Glauber dynamics of the Ising antiferromagnet in a field on the breathing pyrochlore lattice

Every site of the breathing pyrochlore lattice (each site has 3 up-tetrahedron bonds and 3 down-tetrahedron bonds) has a spin + or −. A configuration's weight has a factor 4/5 per up-tetrahedron bond with equal spins, 2/3 per down-tetrahedron bond with equal spins and 3 per +. At rate 1 each site is redrawn given the rest. Bound the generator's least nonzero decay rate Δ, for all large periodic systems whose sides are multiples of 6 cells.

All bounds and ranges are rounded outwards (lower limits down, upper ones up). The percentage width comes from the printed bounds.

Dobrushin's bound. A one-site difference between two coupled copies heals at rate 1. It spreads to a neighbour no faster than its influence, the total variation by which it changes that neighbour's law. So Δ ≥ 1 − Σ influence. Throughout, outside neighbours are treated as independent, even if shared or adjacent, which only adds cases. A site's law, as one neighbour (the partner) changes, with one row for each value of its odds:
other neighbours | odds +:− without the partner | P(+) if the partner is +, − | influence (decimals rounded up)
up-tetrahedron bond (largest only):
up-tetrahedron ++, down-tetrahedron +++ | 128:225 | 512/1637, 32/77 | 0.1029
up-tetrahedron ++, down-tetrahedron ++− | 32:25 | 128/253, 8/13 | 360/3289
up-tetrahedron ++, down-tetrahedron +−− | 72:25 | 288/413, 18/23 | 810/9499
up-tetrahedron +−, down-tetrahedron +++ | 8:9 | 32/77, 10/19 | 162/1463
up-tetrahedron +−, down-tetrahedron ++− | 2:1 | 8/13, 5/7 | 9/91
up-tetrahedron +−, down-tetrahedron +−− | 9:2 | 18/23, 45/53 | 81/1219
up-tetrahedron −−, down-tetrahedron +++ | 25:18 | 10/19, 125/197 | 405/3743
up-tetrahedron −−, down-tetrahedron ++− | 25:8 | 5/7, 125/157 | 90/1099
down-tetrahedron bond (largest only):
up-tetrahedron +++, down-tetrahedron ++ | 256:375 | 512/1637, 128/253 | 0.1932
up-tetrahedron +++, down-tetrahedron +− | 192:125 | 128/253, 288/413 | 0.1915
up-tetrahedron +++, down-tetrahedron −− | 432:125 | 288/413, 648/773 | 0.1410
up-tetrahedron ++−, down-tetrahedron ++ | 16:15 | 32/77, 8/13 | 200/1001
up-tetrahedron ++−, down-tetrahedron +− | 12:5 | 8/13, 18/23 | 50/299
up-tetrahedron +−−, down-tetrahedron ++ | 5:3 | 10/19, 5/7 | 25/133
up-tetrahedron +−−, down-tetrahedron +− | 15:4 | 5/7, 45/53 | 50/371
up-tetrahedron −−−, down-tetrahedron ++ | 125:48 | 125/197, 125/157 | 0.1617
With the largest influences rounded up, 1 − (3·0.1108 + 3·0.1999) gives Δ ≥ 0.0679.

Pairs. Minus the generator is a sum H of projectors hₓ = 1 − (conditional average over site x), which commute unless adjacent, so H² ≥ H + Σ{h,h′} over bonds. Also {h,h′} ≥ −c(h + h′), with c the two sites' maximal correlation given the rest. The largest distinct values:
bond | their odds without each other | joint weights | c²
up-tetrahedron | 8:9, 8:9 | [[64,90], [90,81]] | 2916²/(154·171·154·171) = 0.01226
down-tetrahedron | 16:15, 16:15 | [[256,360], [360,225]] | 72000²/(616·585·616·585) = 40000/1002001
So the largest c on each bond equals the largest influence, and this gains nothing on Dobrushin.

The coefficient of h may depend on the other sites, which h leaves alone. An exact check shows {h,h′} + ah + a′h′ ≥ 0 with these a, listed by the site's odds without its partner, for partner +, −:
up-tetrahedron bond: 128:225 → 0.08, 0.116; 162:25 → 0.051, 0.074; 225:32 → 0.045, 0.082; 2025:128 → 0.025, 0.045; 32:25 → 0.092, 0.133; 72:25 → 0.078, 0.114; 81:8 → 0.035, 0.064; 8:9 → 0.087, 0.133; 9:2 → 0.061, 0.098; 25:18 → 0.09, 0.136; 25:8 → 0.069, 0.133; 2:1 → 0.084, 0.133
down-tetrahedron bond: 256:375 → 0.191, 0.195; 432:125 → 0.123, 0.22; 375:64 → 0.082, 0.26; 3375:256 → 0.045, 0.225; 192:125 → 0.17, 0.228; 16:15 → 0.174, 0.229; 27:5 → 0.092, 0.223; 135:16 → 0.066, 0.22; 125:48 → 0.134, 0.251; 12:5 → 0.141, 0.242; 15:4 → 0.111, 0.252; 5:3 → 0.152, 0.255
Over its bonds, a site's a add up, for example, to 3·0.092 + 0.195 + 2·0.17 = 0.811 amid up-tetrahedron +++, down-tetrahedron ++−; 3·0.078 + 0.123 + 2·0.228 = 0.813 amid up-tetrahedron +++, down-tetrahedron +−−; 0.116 + 2·0.087 + 3·0.174 = 0.812 amid up-tetrahedron ++−, down-tetrahedron +++; 0.133 + 2·0.084 + 0.229 + 2·0.141 = 0.812 amid up-tetrahedron ++−, down-tetrahedron ++−; 0.114 + 2·0.061 + 0.092 + 2·0.242 = 0.812 amid up-tetrahedron ++−, down-tetrahedron +−−; 2·0.133 + 0.09 + 3·0.152 = 0.812 amid up-tetrahedron +−−, down-tetrahedron +++; 0.069 + 2·0.133 + 2·0.111 + 0.255 = 0.812 amid up-tetrahedron +−−, down-tetrahedron ++−; 3·0.133 + 2·0.082 + 0.251 = 0.814 amid up-tetrahedron −−−, down-tetrahedron ++−. The largest possible sum is 0.814, so Δ ≥ 0.186.

Clusters. A semidefinite program shares the products in H² among the bonds and the connected sets of k sites, so that each set's Σb{h,h′} + Σah is ≥ 0 for every boundary. Then Δ ≥ 1 − Σa, summed over the sets that contain a site.
k | shapes | boundary cases | Δ ≥ (each a constant) | Δ ≥ (each a depends on the neighbours) | unknowns in the latter | seconds
2 | 2 | 156 | 0.0684 | 0.190 | 48 | 0.1
3 | 3 | 1692 | 0.539 | 0.570 | 185 | 4
Without the positive products of non-neighbours, k = 3 gives 0.570.

Upper bound. Δ ≤ ⟨H²⟩/⟨H⟩ for any test function. Take Σεₓuₓ, with u = 1, −1 on +, − and ε having phases in multiples of π/3 whose differences have mean cosine −1/3 on up-tetrahedron bonds and −1/3 on down-tetrahedron bonds (averaging over the pattern's symmetric images gives every such bond that mean). With dₓ = hₓuₓ, the ratio is 1 + 2Σ_bonds Re(ε*ε′)⟨dd′⟩/Σ_sites |ε|²⟨d²⟩. Each average lies between its extremes over all boundary conditions of a surrounding patch:
patch | ⟨d²⟩ | ⟨dd′⟩ up-tetrahedron | ⟨dd′⟩ down-tetrahedron | Δ ≤
10 sites (0.04 s) | 0.748 to 0.921 | 0.063 to 0.095 | 0.114 to 0.175 | 0.808
14 sites (0.06 s) | 0.764 to 0.914 | 0.0658 to 0.093 | 0.116 to 0.173 | 0.802
20 sites (0.7 s) | 0.783 to 0.895 | 0.0686 to 0.0899 | 0.12 to 0.169 | 0.790
Per cell, the last is 1 + (−4·0.0686 − 4·0.12)/(4·0.895). So 0.570 ≤ Δ ≤ 0.790, a width of 28% of the upper bound.